CH₃ torsion in 1-methylcyclobutene: the A–E splitting

The CH₃ group of 1-methylcyclobutene (SMILES CC1=CCC1) turns about its C–C bond. In cm⁻¹, on 2π-periodic functions,

H = −5.69 d²/dφ² + V, V = 571(1 − cos 3φ)/2 − 5(1 − cos 6φ)/2.

V was fitted to MP2/def2-TZVP energies along a relaxed scan, and F = 5.69 comes from the reduced moment of inertia; the rounded numbers define H.

H mixes the waves exp(imφ) only within a class of m modulo 3. Let E_A and E_E be the lowest levels for m ≡ 0 and m ≡ 1, and bound δ = E_E − E_A. All claims are about this model, not about experiment.

Bounds, including derived ones, are rounded outwards (lower ones down, upper ones up). Widths, ratios and the difference of two Ritz values come from the printed numbers.

With c = cos 3φ, V = 280.5 − 285.5c + 5c² ≥ 0. The positive function exp(bc) has local energy Hψ/ψ = V + 51.21(bc − b²(1 − c²)). At b = 1.5 that is 165.2775 − 208.685c + 120.2225c², least at c = 0.868, so by Barta's inequality both levels are at least 74.71.

In plane waves the diagonal is 5.69m² + 283, and m is coupled to m ± 3 by −142.75 and to m ± 6 by 1.25. For E_E keep the 5 waves m = −5, −2, 1, 4, 7, whose diagonal entries are 425.25, 305.76, 288.69, 374.04, 561.81. The lowest eigenvector of this block is about (0.241, 0.582, 0.668, 0.381, 0.112), and gives E_E ≤ 83.63.

Since V ≥ 0 and E_E ≤ 83.7, on the omitted waves H − E_E is at least the diagonal matrix 5.69m² − 83.7, which is 280.46 at m = −8, 485.3 at m = 10, 604.79 at m = −11 and 877.91 at m = 13, and larger beyond. Eliminating them (a Schur complement) therefore takes at most Σₘ H_am H_mb/(5.69m² − 83.7) from the block, as a matrix in a and b. The corners lose 142.75²/280.46 + 1.25²/604.79 = 72.660 at m = −5 and 142.75²/485.3 + 1.25²/877.91 = 41.991 at m = 7; the off-diagonal entries beside them lose −0.636 and −0.368, and the diagonal loses 0.00557 at m = −2 and 0.00322 at m = 4. With 78.01 subtracted from its diagonal, the lowered block has the positive pivots 274.6, 154.2, 79.71, 44.48, 0.17. So E_E ≥ 78.01.

Keeping more waves of least |m| in each class gives:

waves | E_A | E_E | δ | width/final δ | time
1 | ≤ 283.0 | ≤ 288.7 | no bound | – | 1 ms
3 | [−8, 106] | [−343, 110] | [−449, 118] | 250000 | 10 ms
5 | [79.48, 82.82] | [78.01, 83.63] | [−4.9, 4.2] | 4000 | 10 ms
7 | [80.946, 81.024] | [80.92, 81.08] | [−0.11, 0.14] | 110 | 30 ms
9 | [80.96799, 80.96883] | [80.9699, 80.9722] | [0.0010, 0.0043] | 1.4 | 40 ms
11 | [80.9681496, 80.9681541] | [80.970447, 80.970462] | [0.002292, 0.002313] | 0.0091 | 60 ms
13 | [80.968150249, 80.968150262] | [80.970449544, 80.970449591] | [0.002299282, 0.002299342] | 2.6×10⁻⁵ | 90 ms

With 1 wave the omitted floor, 51.21 at |m| = 3, is not above the rounded upper bound 283, so E_A has no Schur bound. Barta's bound misses E_A by 6.3, or 2700 times δ, and the Schur bound overtakes it with 5 waves. The two levels' brackets separate with 9 waves. The difference of two Ritz values is no bound: with 7 waves it is 0.056. For 1-methylcyclobutene the splitting is 68.930 to 68.933 MHz, 0.000404 of the free rotor's value 5.69 cm⁻¹.

Changing one thing at a time:

change | waves | E_A | δ | lower end/0.002299282
CD₃ (F = 3.06) | 17 | [59.994, 59.995] | [1.603×10⁻⁵, 1.604×10⁻⁵] | 0.00697
CT₃ (F = 2.18) | 19 | [50.856, 50.857] | [5.231×10⁻⁷, 5.232×10⁻⁷] | 0.000228
cos 6φ term dropped | 13 | [82.161, 82.162] | [0.00220438, 0.00220450] | 0.959
coefficient 571 lowered to 490 | 13 | [74.585, 74.586] | [0.005452, 0.005453] | 2.37
coefficient 571 raised to 660 | 15 | [87.467, 87.468] | [0.0009439, 0.0009440] | 0.411

Without the term in cos 6φ H is Mathieu's operator with q = 571/51.21 ≈ 11.1502. The deep-well formula 307.26·√(2/π)·q^(3/4)·exp(−4√q) gives 0.002367, which is 1.07 times the certified 0.00220438.

Gaps and ratios use the printed bounds unless stated. Intermediate decimals and uncertified values are each rounded from full precision. The final splitting is the row with 13 waves.